Temple and Schur bounds for Cu₃Cr as a triangle with a dangling site

Sites 1, 2, 4 are Cu²⁺ (s = 1/2); site 3 is Cr³⁺ (s = 3/2). H = Σ J Sᵢ·Sⱼ over 4 bonds (model values, cm⁻¹):
J = 60 on 1–2
J = −12 on 2–3
J = 10 on 3–4
J = −8 on 1–3
Bound E(S), the lowest energy of total spin S, and find the ground state's spin.

Bounds are rounded outwards (lower ones down, upper ones up), and the terms of Schur's sum are rounded up. Errors and differences come from the printed numbers.

With S(…) summing spins, H is H₀ = 60 S₁·S₂ + 10 S₃·S₄ − 8 S(1,2)·S(3,4) plus V = 8 S₁·S₄ − 4 S₂·S₃ + 8 S₂·S₄. If S(1,2) and S(3,4) have spins a and b, H₀ has Kambe's levels ε = 34 a(a+1) + 9 b(b+1) − 4 S(S+1) − 67.5. Piece by piece,
  8 S₄·S(1,2) ≥ −8×(1/2)×(1 + 1) = −8
  −4 S₂·S₃ ≥ −4×(1/2)×(3/2) = −3
So V ≥ −8 − 3 = −11.

By Weyl, a sector's nth level is at least its nth ε − 11; ρ is this bound for n = 2. Its first Kambe state has ⟨H⟩ = η ≥ E, where each bond of V adds J × projection factors × the dot product of the groups it joins. V's squared elements w to other states follow from 6j symbols, and only nonzero ones are listed. Temple gives E ≥ η − Σw/(ρ − η) if η < ρ. The Schur complement gives E ≥ L if L < ρ and Σ w/(ε − 11 − L) ≤ η − L.

S = 1, 3 multiplets: (a, b) = (0, 1) at ε = −57.5, (1, 1) at 10.5, (1, 2) at 46.5.
  η = −57.5 + 0 + 0 + 0 = −57.5, and ρ = −0.5.
  To (1, 1) at 10.5: w = (8 − 5×4 − 8)²×1/32 = 12.5
  To (1, 2) at 46.5: w = (8 − 4 − 8)²×5/32 = 2.5
  Temple: E ≥ −57.5 − 15/57 ≥ −57.764.
  Schur: L = −57.746 works, as 12.5/57.246 + 2.5/93.246 ≤ 0.21836 + 0.02682 = 0.24518 ≤ 0.246.

S = 2, 3 multiplets: (a, b) = (0, 2) at ε = −37.5, (1, 1) at −5.5, (1, 2) at 30.5.
  η = −37.5 + 0 + 0 + 0 = −37.5, and ρ = −16.5.
  To (1, 1) at −5.5: w = (8 − 4 − 8)²×3/32 = 1.5
  To (1, 2) at 30.5: w = (8 + 3×4 − 8)²×3/32 = 13.5
  Temple: E ≥ −37.5 − 15/21 ≥ −38.215.
  Schur: L = −37.806 works, as 1.5/21.306 + 13.5/57.306 ≤ 0.07041 + 0.23558 = 0.30599 ≤ 0.306.

Diagonalization certifies −57.7055 ≤ E(1) ≤ −57.7054. Errors from that upper end, relative to η − E ≈ −57.5 + 57.7054 = 0.2054, with Schur and Ritz keeping the lowest Kambe states exactly:
  Weyl: ≥ −68.5 (5255%)
  Temple: ≥ −57.764 (29%)
  1 state: ≥ −57.746 (20%), ≤ −57.5 (100%)
  2 states: ≥ −57.7090 (1.8%), ≤ −57.672 (16%)
With the true second level, about 14.189, in place of ρ, Temple's formula would give −57.5 − 15/71.689 ≈ −57.7092, an error of 1.9%.

For other spins Weyl gives E(3) ≥ −4.5 from (1, 2), E(0) ≥ 7.5 from (1, 1). So S = 1 is lowest, by between −37.806 + 57.7054 = 19.8994 and −37.5 + 57.7055 = 20.2055 cm⁻¹.